A particle in a wavy disc with the harmonics 3, 4 and 6

A hard wall follows (ρ cos t, ρ sin t), with ρ = 1 + 0.1 cos 3t + 0.05 cos 4t − 0.02 cos 6t. Bound the lowest eigenvalue λ of the continuum −∇² inside.

Bounds, including those on the sums u and v, are rounded outwards (lower ones down, upper ones up). Percentages come from the printed bounds.

The area is 1.00645π, so Faber–Krahn gives λ ≥ 5.746. In polar coordinates, these two sums solve −∇²ψ = k²ψ exactly, for k = 2.4 and 2.51:

u = J₀(2.4r) − 0.02 J₁(2.4r) cos θ − 0.02 J₂(2.4r) cos 2θ + 0.63 J₃(2.4r) cos 3θ + 0.89 J₄(2.4r) cos 4θ − 0.26 J₅(2.4r) cos 5θ − 10 J₆(2.4r) cos 6θ
v = J₀(2.51r) − 0.06 J₁(2.51r) cos θ + 0.06 J₂(2.51r) cos 2θ + 0.67 J₃(2.51r) cos 3θ + 0.69 J₄(2.51r) cos 4θ − 0.42 J₅(2.51r) cos 5θ − 7.5 J₆(2.51r) cos 6θ

Along the part of the wall that symmetry doesn't repeat, with each term rounded to three decimals and left out if that gives zero:

t | r | u on the wall | v on the wall
0° | 1.130 | −0.148 − 0.009 − 0.009 + 0.161 + 0.086 − 0.007 − 0.066 = 0.008 | −0.200 − 0.024 + 0.029 + 0.187 + 0.077 − 0.014 − 0.063 = −0.008
15° | 1.096 | −0.111 − 0.009 − 0.008 + 0.107 + 0.039 − 0.002 = 0.016 | −0.164 − 0.025 + 0.025 + 0.125 + 0.035 − 0.003 = −0.007
30° | 0.995 | 0.009 − 0.009 − 0.004 − 0.028 + 0.004 + 0.033 = 0.005 | −0.047 − 0.026 + 0.013 − 0.025 + 0.007 + 0.032 = −0.046
45° | 0.879 | 0.161 − 0.008 − 0.065 − 0.037 + 0.002 = 0.053 | 0.106 − 0.024 − 0.077 − 0.033 + 0.003 = −0.025
60° | 0.855 | 0.194 − 0.006 + 0.004 − 0.087 − 0.017 − 0.001 − 0.014 = 0.073 | 0.141 − 0.017 − 0.012 − 0.103 − 0.015 − 0.002 − 0.013 = −0.021
75° | 0.954 | 0.061 − 0.003 + 0.007 − 0.079 + 0.024 − 0.003 = 0.007 | 0.005 − 0.008 − 0.022 − 0.093 + 0.022 − 0.007 = −0.103
90° | 1.070 | −0.082 + 0.009 + 0.072 + 0.049 = 0.048 | −0.136 − 0.028 + 0.064 + 0.047 = −0.053
105° | 1.096 | −0.111 + 0.002 + 0.008 + 0.107 + 0.039 + 0.006 = 0.051 | −0.164 + 0.007 − 0.025 + 0.125 + 0.035 + 0.012 = −0.010
120° | 1.055 | −0.064 + 0.005 + 0.005 + 0.140 − 0.034 + 0.003 − 0.045 = 0.010 | −0.119 + 0.014 − 0.014 + 0.164 − 0.031 + 0.005 − 0.044 = −0.025
135° | 1.021 | −0.023 + 0.007 + 0.092 − 0.061 − 0.003 = 0.012 | −0.079 + 0.020 + 0.108 − 0.055 − 0.006 = −0.012
150° | 0.995 | 0.009 + 0.009 − 0.004 − 0.028 − 0.004 + 0.033 = 0.015 | −0.047 + 0.026 + 0.013 − 0.025 − 0.007 + 0.032 = −0.008
165° | 0.954 | 0.061 + 0.010 − 0.007 − 0.079 + 0.024 + 0.001 = 0.010 | 0.005 + 0.030 + 0.022 − 0.093 + 0.022 + 0.002 = −0.012
180° | 0.930 | 0.093 + 0.011 − 0.008 − 0.106 + 0.045 + 0.003 − 0.022 = 0.016 | 0.037 + 0.032 + 0.025 − 0.125 + 0.040 + 0.006 − 0.022 = −0.007

A fine grid with a bound on the second derivative proves u ≥ 0.0035 and v ≤ −0.0053 on the whole wall. As v(0) = 1, a nodal domain of v lies inside, so λ ≤ 2.51² = 6.3001. If u were negative somewhere inside, that nodal domain would have the level 2.4², and so by Faber–Krahn an area of at least 1.004π. For r ≤ 0.1, |Jₘ(x)| ≤ (x/2)ᵐ/m! gives u ≥ J₀(0.24) − 0.003 > 0. The remaining area 0.99645π is too small. So u is positive, and by Barta λ ≥ 2.4² = 5.76. Linear programs for the coefficients, which must leave a margin for the gaps in the grid, give:

highest order | lower | upper | gap/upper | time
0 | 4.52 | 8.05 | 44% | 0.2 s
1 | 4.74 | 7.50 | 37% | 0.4 s
2 | 4.89 | 7.41 | 34% | 0.4 s
4 | 5.58 | 6.45 | 13% | 0.5 s
7 | 5.84 | 6.21 | 6.0% | 0.7 s
11 | 5.94 | 6.10 | 2.6% | 0.6 s
17 | 5.996 | 6.047 | 0.84% | 1.0 s

The best lower bound, 5.996, beats Faber–Krahn by 4.4%.